A Landau-level droplet of seven bosons at L = 38 with Coulomb repulsion: bounds from smaller clusters

Seven bosons in the plane are restricted to one Landau level, with orbitals of angular momentum 0, 1, 2, … and total angular momentum L = 38, which leaves 5,102 states. A pair of relative angular momentum m (even) has the energy V_m = (2m − 1)!!/(2m)!!, which is 1/r in the lowest level, scaled. Bound the least interaction energy E.

Bounds are rounded outwards (lower ones down, upper ones up), the certificate's constant down, and the first term of each S(x) up. Gaps come from the printed numbers.

The energy is Σ V_m n_m, where n_m ≥ 0 is the mean number of pairs with that m, so conditions on the n_m bound it from below. The m of the 21 pairs sum to 7/2 times the part of L that isn't in the centre of mass, so Σ m n_m ≤ 7·38/2 = 133, a mean m ≤ 19/3. The optimum, on the convex hull of V_m, is n₆ = 17.5 and n₈ = 3.5, with V₆ = 231/1024 and V₈ ≈ 0.1964, so E ≥ 17.5·(231/1024) + 3.5·0.1964 → 4.63.

The guiding-centre structure factor at wave number √x is a mean square. Averaged over directions, that says S(x) = 3.5 exp(x/2) + Σ n_m L_m(x) ≥ 0, with Laguerre's L_m. With the first term rounded up, that optimum has S(0.5) ≈ 4.5 + 17.5·(−0.504) + 3.5·(−0.498) ≈ −6.1. Imposing it at 19 points up to x = 5 gives 5.35, at n₂ ≈ 4.10, n₄ ≈ 9.75 and n₁₂ ≈ 7.15 (rounded afterwards). The rounded certificate is V_m ≥ 0.42 − 0.0213 m + 0.134 L_m(0.6) for m = 0, 2, …, 38, so E ≥ 21·0.42 − 0.0213·133 − 0.134·4.73 ≥ 5.35.

Clusters give another bound. Let e_k(M) be the least energy of k particles with angular momentum M. Any k of the seven have the same energy per pair as the whole, and a mean internal M ≤ 38(k − 1)/6, so the lower convex hull of e_k over all M ≤ 38 bounds that energy. Only M near the mean are listed, but the hull also takes in the others, bounded by diagonalization or by the hull for k − 1.
k = 3, mean M ≤ 38/3: for M = 8 to 17, e₃ ≥ 0.9259, 0.8102, 0.8102, 0.7854, 0.6984, 0.6984, 0.6811, 0.6234, 0.6234, 0.6119. The hull rests on M = 12 and 15, so E ≥ (21/3)·[(7/9)·0.6984 + (2/9)·0.6234] ≥ 4.77.
k = 4, mean M ≤ 19: for M = 14 to 24, e₄ ≥ 1.7522, 1.672, 1.569, 1.569, 1.5241, 1.4919, 1.3977, 1.3977, 1.3721, 1.348, 1.2702. The hull rests on M = 16 and 20, so E ≥ (21/6)·[(1/4)·1.569 + (3/4)·1.3977] ≥ 5.04.
k = 5, mean M ≤ 76/3: for M = 21 to 30, e₅ ≥ 2.8069, 2.7548, 2.6842, 2.5985, 2.5203, 2.5203, 2.473, 2.4003, 2.3819, 2.2982. The hull rests on M = 25 and 30, so E ≥ (21/10)·[(14/15)·2.5203 + (1/15)·2.2982] ≥ 5.26.

From above, the best single configuration, in the orbitals 0² 6⁴ 14¹ (exponents are occupations), has n₀, n₂, …, n₁₄ ≈ 2.90, 5.26, 5.03, 1.57, 1.62, 1.51, 1.64, 0.0007 and, from all its unrounded n_m, E ≤ 7.65. Diagonalization gives 0.66, 6.20, 3.85, 2.35, 2.16, 2.08, 1.51, 0.94 and E ≤ 5.92.
bound | largest matrix | E ≥ | gap/5.92 | time
pairs | 1 | 4.63 | 22% | –
pairs and S(x) | 1 | 5.35 | 9.6% | 7 ms
k = 3 | 33 | 4.77 | 19% | 20 ms
k = 4 | 206 | 5.04 | 15% | 70 ms
k = 5 | 1469 | 5.26 | 11% | 2 s

For L = 35 to 40, the best of these methods, rerun at each L (reaching k = 5, 5, 5, 5, 4 and 4, with clusters capped at 1,600 states), put E in [5.58, 6.05], [5.50, 5.98], [5.43, 5.96], [5.35, 5.92], [5.28, 5.85], [5.21, 5.77].